Electron capture from hydrogen (n = 4) into N⁶⁺ (n = 19)

An electron in ℝ³ has H = −½Δ − 7/r_A − 1/r_B in atomic units, with A and B fixed R apart. In ξ = (r_A+r_B)/R and η = (r_B−r_A)/R, the level 19vπ of NH⁷⁺ has axial angular momentum m = 1, 2 nodes in ξ and 15 nodes in η, and 20wπ has one more in η (the names are those of the united atom). How close do their energies E come for 120 ≤ R ≤ 160?

Bounds are rounded outwards (lower ones down, upper ones up). Percentages and the tables' bounds on the gap come from the printed numbers.

A's n = 19 parabolic state with n₁ = 2, n₂ = 15 has E ≈ −0.06787 − 1/R − 741/(14R²) − 2409/R³, and B's n = 4 state with n₂ = 0 has E ≈ −1/32 − 7/R + 84/R² − 504/R³. To order 1/R these uncertified curves meet at 6/(423/11552) = 164, and with all their terms at 133. Their combinations have 15 + 0 = 15 or 16 nodes in η.

With E = −2p²/R², 2r_Ar_B(H−E) is the sum of X = −∂(ξ²−1)∂ + 1/(ξ²−1) + p²(ξ²−1) − 8Rξ on ξ > 1 and Y = −∂(1−η²)∂ + 1/(1−η²) + p²(1−η²) − 6Rη on |η| < 1. Both levels use X's third eigenvalue α, with Y's 16th or 17th β. Those never coincide, so 19vπ and 20wπ can't cross. As α + β grows with p and vanishes at a level, the level is above a trial energy exactly when α + β > 0 there. On Laguerre and Legendre series, X and Y are diagonal plus a sum of squares. Dropping the squares beyond a cut gives exact floors under α and β, and zeroing the coefficients beyond it gives ceilings.
At R = 132.43 and p = 26.486, 19vπ has α ≤ −859.92 and β ≤ 859.88, so α + β ≤ −0.04, and 20wπ has α ≥ −859.93 and β ≥ 859.98, so α + β ≥ 0.05. In Y, 701.5(1−η²) − 794.6η crests at η = −0.57 with the value 926.5, 66.6 above 19vπ's β ≈ 859.9, so the electron has to tunnel from B to A.

At 132.43, cuts at N Laguerre and L Legendre terms give:
N | L | 19vπ | 20wπ | apart by at least | time
5 | 35 | [−0.118, −0.079] | [−0.105, −0.075] | overlap | 20 ms
6 | 38 | [−0.0881, −0.0799] | [−0.0853, −0.0784] | overlap | 30 ms
6 | 41 | [−0.0813, −0.0799] | [−0.0808, −0.0796] | overlap | 30 ms
7 | 45 | [−0.080034, −0.080005] | [−0.080016, −0.079987] | overlap | 30 ms
8 | 49 | [−0.0800090, −0.0800083] | [−0.0799916, −0.0799909] | 0.0000167 | 30 ms
10 | 49 | [−0.0800085, −0.0800084] | [−0.0799911, −0.0799909] | 0.0000173 | 30 ms

From 120 to 160 the two trade places. The last column has each one's probability (uncertified) of being on B's side of the crest in Y's potential.
R | 19vπ | 20wπ | gap ≤ | on B
120 | [−0.0848, −0.0847] | [−0.0823, −0.0822] | 0.0026 | >0.99, 0.01
132.3 | [−0.080048, −0.080047] | [−0.080017, −0.080016] | 3.2×10⁻⁵ | 0.91, 0.09
132.38 | [−0.080023, −0.080022] | [−0.080002, −0.080001] | 2.2×10⁻⁵ | 0.74, 0.26
132.43 | [−0.08000843, −0.08000842] | [−0.07999100, −0.07999099] | 1.75×10⁻⁵ | 0.49, 0.51
132.48 | [−0.079998, −0.079997] | [−0.079978, −0.079977] | 2.1×10⁻⁵ | 0.25, 0.75
132.6 | [−0.079977, −0.079976] | [−0.079940, −0.079939] | 3.8×10⁻⁵ | 0.05, 0.95
160 | [−0.0770, −0.0769] | [−0.0721, −0.0720] | 0.0050 | <0.01, >0.99

A table says nothing between its rows, but the product RE falls as R grows, by the virial theorem. So on a stretch [x, y] the gap is at least (y × 20wπ's floor at y − x × 19vπ's ceiling at x)/y. For instance,
on [150.2, 160], (150.2×0.0778 − 160×0.0721)/160 ≥ 0.000934;
on [144, 150.2], (144×0.0785 − 150.2×0.0746)/150.2 ≥ 0.000659;
on [140, 144], (140×0.0789 − 144×0.0764)/144 ≥ 0.000308;
on [132.446, 132.463], (132.446×0.0800046 − 132.463×0.0799824)/132.463 ≥ 1.19×10⁻⁵;
on [132.43, 132.446], (132.43×0.0800084 − 132.446×0.079987)/132.446 ≥ 1.17×10⁻⁵;
on [132.414, 132.43], (132.414×0.0800125 − 132.43×0.079991)/132.43 ≥ 1.18×10⁻⁵;
on [132.396, 132.414], (132.396×0.0800174 − 132.414×0.0799948)/132.414 ≥ 1.17×10⁻⁵;
on [123.9, 127], (123.9×0.0831 − 127×0.0809)/127 ≥ 0.000171;
on [120, 123.9], (120×0.0847 − 123.9×0.0815)/123.9 ≥ 0.000533.
35 stretches prove a gap of at least 1.00×10⁻⁵, 57 stretches (3.3 s) prove 1.60×10⁻⁵, and 112 stretches (5.1 s) prove 1.72×10⁻⁵. So the least gap is in [1.72×10⁻⁵, 1.75×10⁻⁵], which fixes it to 1.7%; its top end is 0.056% of hydrogen's n = 4 binding energy.

The slopes of the two series differ by 6/R² − 274/R³ − 5715/R⁴ = 0.000206 at R = 132. With that, Landau–Zener theory (no bound) gives even odds of capture in one passage at the radial speed π(1.75×10⁻⁵)²/(2 ln 2 × 0.000206) = 3.4×10⁻⁶.